A conformal image of the disc, of degree 11 and with twofold symmetry

The region is the image of |z| < 1 under f = z + z³/4 + 3z⁵/20 + 3z⁷/28 + z⁹/36 + z¹¹/44. Bound the lowest eigenvalue λ of the continuum −∇² with a hard wall.

Bounds are rounded outwards (lower ones down, upper ones up). Gaps and percentages come from the printed bounds.

Here f′ = 1 + 3z²/4 + 3z⁴/4 + 3z⁶/4 + z⁸/4 + z¹⁰/4. As (1 − z²)f′ = 1 − z²/4 − z⁸/2 − z¹²/4 has a positive real part, f is close-to-convex and so one-to-one (Kaplan). Pulled back to the disc, with z = r exp(iθ), the problem is −∇²ψ = λ|f′|²ψ. The area is π(1 + 3/16 + 9/80 + 9/112 + 1/144 + 1/176) ≤ 1.39299π, so with j = 2.4048255…, Faber–Krahn gives λ ≥ j²/1.39299 ≥ 4.151. The trial state 1 − r² gives λ ≤ 1/(1/6 + 3/320 + 3/1120 + 1/896 + 1/15840 + 1/27456) ≤ 5.558. The torsion function solves −∇²w₁ = |f′|² term by term:

source | term of w₁ | ∫source×w₁/π
1 | (1 − r²)/4 | 0.144209
9r⁴/16 | (1 − r⁶)/64 | 0.014266
9r⁸/16 | 9(1 − r¹⁰)/1600 | 0.005875
9r¹²/16 | 9(1 − r¹⁴)/3136 | 0.003207
r¹⁶/16 | (1 − r¹⁸)/5184 | 0.000225
r²⁰/16 | (1 − r²²)/7744 | 0.000155
3r²/2 × cos 2θ | (r² − r⁴)/8 × cos 2θ | 0.011731
9r⁶/8 × cos 2θ | 3(r² − r⁸)/160 × cos 2θ | 0.003707
9r¹⁰/8 × cos 2θ | 9(r² − r¹²)/1120 × cos 2θ | 0.002051
3r¹⁴/8 × cos 2θ | (r² − r¹⁶)/672 × cos 2θ | 0.000435
r¹⁸/8 × cos 2θ | (r² − r²⁰)/3168 × cos 2θ | 0.000100
3r⁴/2 × cos 4θ | 3(r⁴ − r⁶)/40 × cos 4θ | 0.002891
9r⁸/8 × cos 4θ | 3(r⁴ − r¹⁰)/224 × cos 4θ | 0.001195
3r¹²/8 × cos 4θ | (r⁴ − r¹⁴)/480 × cos 4θ | 0.000253
3r¹⁶/8 × cos 4θ | 3(r⁴ − r¹⁸)/2464 × cos 4θ | 0.000175
3r⁶/2 × cos 6θ | 3(r⁶ − r⁸)/56 × cos 6θ | 0.000905
3r¹⁰/8 × cos 6θ | (r⁶ − r¹²)/288 × cos 6θ | 0.000142
3r¹⁴/8 × cos 6θ | 3(r⁶ − r¹⁶)/1760 × cos 6θ | 0.000098
r⁸/2 × cos 8θ | (r⁸ − r¹⁰)/72 × cos 8θ | 0.000058
3r¹²/8 × cos 8θ | (r⁸ − r¹⁴)/352 × cos 8θ | 0.000030
r¹⁰/2 × cos 10θ | (r¹⁰ − r¹²)/88 × cos 10θ | 0.000022

The last column adds up to m₁ ≤ 0.19173. The disc with the same torsional rigidity πm₁ has a lower level (Kohler-Jobin), so λ ≥ j²/√(8m₁) ≥ 4.6695. Iterate −∇²wₙ₊₁ = |f′|²wₙ exactly, with mₙ = ∫|f′|²wₙ/π and m₀ = area/π. Then wₙ has the energy m₂ₙ₋₁/m₂ₙ, an upper bound, and the variance m₂ₙ₋₂/m₂ₙ − (m₂ₙ₋₁/m₂ₙ)². From below, Payne–Rayner's (∫ψ)² ≥ (4π/λ)∫ψ² gives λ²ⁿ⁺¹ ≥ 4/m₂ₙ, and Temple can use λ₂ ≥ 8.3, twice Faber–Krahn's bound (Krahn–Szegő).

n | m₂ₙ₋₁ | m₂ₙ | variance | Payne–Rayner | Temple | upper | Temple's gap/upper | time so far
1 | 0.1917291 | 0.03517793 | 9.893 | 4.8446 | 1.978 | 5.451 | 64% | 6 ms
2 | 0.006692684 | 0.001284057 | 0.23 | 4.9968 | 5.137 | 5.2122 | 1.4% | 40 ms
3 | 0.0002469782 | 4.754413×10⁻⁵ | 0.0226 | 5.0531 | 5.1874 | 5.19472 | 0.14% | 0.2 s

The best mixtures of the first two, three and four iterates put λ in [5.155, 5.200], [5.19138, 5.19239] and [5.192324, 5.192329]. Against the last upper bound, Faber–Krahn is 20% too low, and Kohler-Jobin 10%.